Checking a proposed bound for the Majorana–Hubbard model on a sawtooth ring of three triangles

The γᵢ are Hermitian, with γᵢγⱼ + γⱼγᵢ = 2δᵢⱼ, and act on 8 states, of both fermion parities. A string is a Hermitian product such as iγ₁γ₂, and squares to 1. A bound on the lowest eigenvalue E₀ is claimed by adding the numbered lines. Is the proof sound, and is the claim true?
  (a) H = iγ₁γ₂ + iγ₁γ₃ + iγ₁γ₅ + iγ₁γ₆ + iγ₂γ₃ + iγ₃γ₄ + iγ₃γ₅ + iγ₄γ₅ + iγ₅γ₆ + 2γ₁γ₂γ₃γ₄ + 2γ₁γ₂γ₄γ₅ + 2γ₁γ₄γ₅γ₆ + 2γ₂γ₃γ₄γ₅
    (1) iγ₁γ₂ + iγ₂γ₃ ≥ −√2, as these anticommute
    (2) iγ₁γ₃ + iγ₃γ₄ + iγ₃γ₅ + 2γ₁γ₂γ₄γ₅ + 2γ₁γ₄γ₅γ₆ ≥ −√11, as these anticommute
    (3) 2γ₁γ₂γ₃γ₄ + iγ₁γ₅ + γ₂γ₃γ₄γ₅ ≥ −√6, as these anticommute
    (4) iγ₄γ₅ ≥ −1
    (5) iγ₁γ₆ + iγ₅γ₆ ≥ −√2, as these anticommute
    Claim: E₀ ≥ −1 − 2√2 − √6 − √11
  (b) H = 3iγ₁γ₂ + 3iγ₁γ₃ + 3iγ₁γ₅ + 3iγ₁γ₆ + 3iγ₂γ₃ + 3iγ₃γ₄ + 3iγ₃γ₅ + 3iγ₄γ₅ + 3iγ₅γ₆ − 2γ₁γ₂γ₄γ₅ − γ₁γ₃γ₅γ₆
    (1) 3iγ₁γ₆ + 3iγ₃γ₅ − γ₁γ₃γ₅γ₆ ≥ −5, as the strings commute, and their product keeps the three terms from all being negative
    (2) 3iγ₁γ₂ + 3iγ₄γ₅ − 2γ₁γ₂γ₄γ₅ ≥ −4, as one term is frustrated
    (3) 3iγ₂γ₃ + 3iγ₃γ₄ ≥ −3√2, as these anticommute
    (4) 3iγ₁γ₃ + 3iγ₁γ₅ + 3iγ₅γ₆ ≥ −3√3, as these anticommute
    Claim: E₀ ≥ −9 − 3√2 − 3√3

Proved bounds are rounded outwards (lower ones down, upper ones up). Percentages come from the rounded numbers as printed.

(a) Line by line:
(1) (iγ₁γ₂ + iγ₂γ₃)² = 2, so the minimum is −√2.
(2) (iγ₁γ₃ + iγ₃γ₄ + iγ₃γ₅ + 2γ₁γ₂γ₄γ₅ + 2γ₁γ₄γ₅γ₆)² = 11, so the minimum is −√11.
(3) (2γ₁γ₂γ₃γ₄ + iγ₁γ₅ + γ₂γ₃γ₄γ₅)² = 6, so the minimum is −√6.
(4) (iγ₄γ₅)² = 1, so the minimum is −1.
(5) (iγ₁γ₆ + iγ₅γ₆)² = 2, so the minimum is −√2.
The left sides add up to H − (γ₂γ₃γ₄γ₅), not to H. With the missing term bounded by its size, the argument proves only E₀ ≥ −√2 − √11 − √6 − 1 − √2 − 1 = −2 − 2√2 − √6 − √11 ≥ −10.5946, against the claimed −1 − 2√2 − √6 − √11 ≈ −9.5945.

For an upper bound, start from the state with iγ₂γ₃ = iγ₄γ₅ = iγ₁γ₆ = −1. With c = cos θ and s = sin θ, U = exp(iθG/2) has U†PU = cP + i·sPG if P anticommutes with G. Apply U in turn for
  G = iγ₄γ₆, c₁ = 4/5, s₁ = −3/5
  G = iγ₁γ₃, c₂ = 15/17, s₂ = 8/17
  G = iγ₃γ₄, c₃ = 24/25, s₃ = −7/25
Only products of the fixed strings have nonzero means in the starting state, so ⟨iγ₁γ₂⟩ = −s₂ = −8/17, ⟨iγ₁γ₃⟩ = −s₁c₂s₃ = −63/425, ⟨iγ₁γ₅⟩ = 0, ⟨iγ₁γ₆⟩ = ⟨γ₂γ₃γ₄γ₅⟩ = −c₁c₂ = −12/17, ⟨iγ₂γ₃⟩ = ⟨γ₁γ₄γ₅γ₆⟩ = −c₂c₃ = −72/85, ⟨iγ₃γ₄⟩ = s₁s₂ = −24/85, ⟨iγ₃γ₅⟩ = c₁s₃ = −28/125, ⟨iγ₄γ₅⟩ = −c₁c₃ = −96/125, ⟨iγ₅γ₆⟩ = ⟨γ₁γ₂γ₃γ₄⟩ = s₁ = −3/5, ⟨γ₁γ₂γ₄γ₅⟩ = −c₁s₂c₃ = −768/2125. This gives ⟨H⟩ = −8/17 − 63/425 − 12/17 − 72/85 − 24/85 − 28/125 − 96/125 − 3/5 + 2·(−3/5) + 2·(−768/2125) + 2·(−72/85) + 2·(−12/17) ≤ −9.0748. That does not contradict the claim.

On any set of mutually anticommuting strings P, Σ⟨P⟩² ≤ 1, because the operator Σ⟨P⟩P has the mean Σ⟨P⟩² and squares to that same number. These inequalities can be added with weights. The weighted sets
  3 × {iγ₁γ₂, iγ₁γ₃, iγ₂γ₃}
  3 × {iγ₁γ₅, iγ₃γ₅, iγ₄γ₅, γ₁γ₂γ₃γ₄}
  1 × {iγ₁γ₃, iγ₂γ₃, iγ₃γ₄, iγ₃γ₅, γ₁γ₂γ₄γ₅}
  2 × {iγ₁γ₂, iγ₁γ₃, iγ₁γ₅, γ₂γ₃γ₄γ₅}
  6 × {γ₁γ₂γ₃γ₄, γ₁γ₂γ₄γ₅, γ₂γ₃γ₄γ₅}
  1 × {iγ₁γ₅, iγ₃γ₅, iγ₄γ₅, iγ₅γ₆}
  2 × {iγ₁γ₅, iγ₁γ₆, iγ₅γ₆}
  2 × {iγ₁γ₆, iγ₅γ₆, γ₁γ₂γ₄γ₅}
  7 × {iγ₁γ₃, iγ₃γ₄, iγ₃γ₅, γ₁γ₂γ₄γ₅, γ₁γ₄γ₅γ₆}
add up to 5⟨iγ₁γ₂⟩² + 13⟨iγ₁γ₃⟩² + 8⟨iγ₁γ₅⟩² + 4⟨iγ₁γ₆⟩² + 4⟨iγ₂γ₃⟩² + 8⟨iγ₃γ₄⟩² + 12⟨iγ₃γ₅⟩² + 4⟨iγ₄γ₅⟩² + 5⟨iγ₅γ₆⟩² + 9⟨γ₁γ₂γ₃γ₄⟩² + 16⟨γ₁γ₂γ₄γ₅⟩² + 7⟨γ₁γ₄γ₅γ₆⟩² + 8⟨γ₂γ₃γ₄γ₅⟩² ≤ 27. By Cauchy–Schwarz, with each squared coupling divided by its coefficient in that sum,
  ⟨H⟩² ≤ 27·(1/5 + 1/13 + 1/8 + 1/4 + 1/4 + 1/8 + 1/12 + 1/4 + 1/5 + 4/9 + 4/16 + 4/7 + 4/8) = 81723/910,
so E₀ ≥ −9.4766. The claim is true, though its proof was not sound.

Hence −9.4766 ≤ E₀ ≤ −9.0748, a gap of 4.4% of the trial energy's depth below the spectrum's mean (at 0). Numerically (uncertified) E₀ ≈ −9.1784, so the lower bound has 74% of the slack.

(b) Line by line:
(1) (iγ₁γ₆)(iγ₃γ₅) = −γ₁γ₃γ₅γ₆, so when the first two terms are negative the third is positive. The cheapest term to give up leaves −5.
(2) (iγ₁γ₂)(iγ₄γ₅) = −γ₁γ₂γ₄γ₅, so when the first two terms are negative the third is positive. The cheapest term to give up leaves −4.
(3) (3iγ₂γ₃ + 3iγ₃γ₄)² = 18, so the minimum is −3√2.
(4) iγ₁γ₃ and iγ₅γ₆ commute, and leave the cross term 2(3iγ₁γ₃)(3iγ₅γ₆) = −18γ₁γ₃γ₅γ₆. The square is 27 − 18γ₁γ₃γ₅γ₆, so the minimum is −3√5, not −3√3.
The left sides add up to H. With line (4) corrected, the argument proves only E₀ ≥ −5 − 4 − 3√2 − 3√5 = −9 − 3√2 − 3√5 ≥ −19.9509, against the claimed −9 − 3√2 − 3√3 ≈ −18.4388.

For an upper bound, start from the state with iγ₁γ₂ = iγ₃γ₄ = iγ₅γ₆ = −1. Apply U in turn for
  G = iγ₂γ₅, c₁ = 15/17, s₁ = 8/17
  G = iγ₃γ₆, c₂ = 4/5, s₂ = 3/5
  G = iγ₁γ₄, c₃ = 4/5, s₃ = 3/5
  G = iγ₁γ₃, c₄ = 24/25, s₄ = −7/25
Then ⟨iγ₁γ₂⟩ = −c₁c₃c₄ − s₁s₂s₄ = −1272/2125, ⟨iγ₁γ₃⟩ = −c₂s₃ = −12/25, ⟨iγ₁γ₅⟩ = −s₁c₃c₄ + c₁s₂s₄ = −1083/2125, ⟨iγ₁γ₆⟩ = −s₂s₃c₄ = −216/625, ⟨iγ₂γ₃⟩ = −s₁s₂c₄ + c₁c₃s₄ = −996/2125, ⟨iγ₃γ₄⟩ = −c₂c₃c₄ = −384/625, ⟨iγ₃γ₅⟩ = −c₁s₂c₄ − s₁c₃s₄ = −856/2125, ⟨iγ₄γ₅⟩ = −s₁s₃ = −24/85, ⟨iγ₅γ₆⟩ = −c₁c₂ = −12/17, ⟨γ₁γ₂γ₄γ₅⟩ = −s₂s₃s₄ = 63/625, ⟨γ₁γ₃γ₅γ₆⟩ = −c₁s₃ = −9/17. This gives ⟨H⟩ = 3·(−1272/2125) + 3·(−12/25) + 3·(−1083/2125) + 3·(−216/625) + 3·(−996/2125) + 3·(−384/625) + 3·(−856/2125) + 3·(−24/85) + 3·(−12/17) − 2·(63/625) + 9/17 ≤ −12.8961. That does not contradict the claim.

The weighted sets
  5 × {iγ₁γ₃, iγ₂γ₃, iγ₃γ₄, iγ₃γ₅, γ₁γ₂γ₄γ₅}
  5 × {iγ₁γ₂, iγ₁γ₃, iγ₁γ₅, iγ₁γ₆}
  5 × {iγ₁γ₅, iγ₃γ₅, iγ₄γ₅, iγ₅γ₆}
  1 × {iγ₁γ₂, iγ₂γ₃, γ₁γ₃γ₅γ₆}
  1 × {iγ₃γ₄, iγ₄γ₅, γ₁γ₃γ₅γ₆}
add up to 6⟨iγ₁γ₂⟩² + 10⟨iγ₁γ₃⟩² + 10⟨iγ₁γ₅⟩² + 5⟨iγ₁γ₆⟩² + 6⟨iγ₂γ₃⟩² + 6⟨iγ₃γ₄⟩² + 10⟨iγ₃γ₅⟩² + 6⟨iγ₄γ₅⟩² + 5⟨iγ₅γ₆⟩² + 5⟨γ₁γ₂γ₄γ₅⟩² + 2⟨γ₁γ₃γ₅γ₆⟩² ≤ 17. By Cauchy–Schwarz,
  ⟨H⟩² ≤ 17·(9/6 + 9/10 + 9/10 + 9/5 + 9/6 + 9/6 + 9/10 + 9/6 + 9/5 + 4/5 + 1/2) = 1156/5,
so E₀ ≥ −34√5/5 ≥ −15.2053. The claim is true, though its proof was not sound.

Hence −15.2053 ≤ E₀ ≤ −12.8961, a gap of 18% of the trial energy's depth below the spectrum's mean (at 0). Numerically E₀ ≈ −13.3485, so the lower bound has 80% of the slack.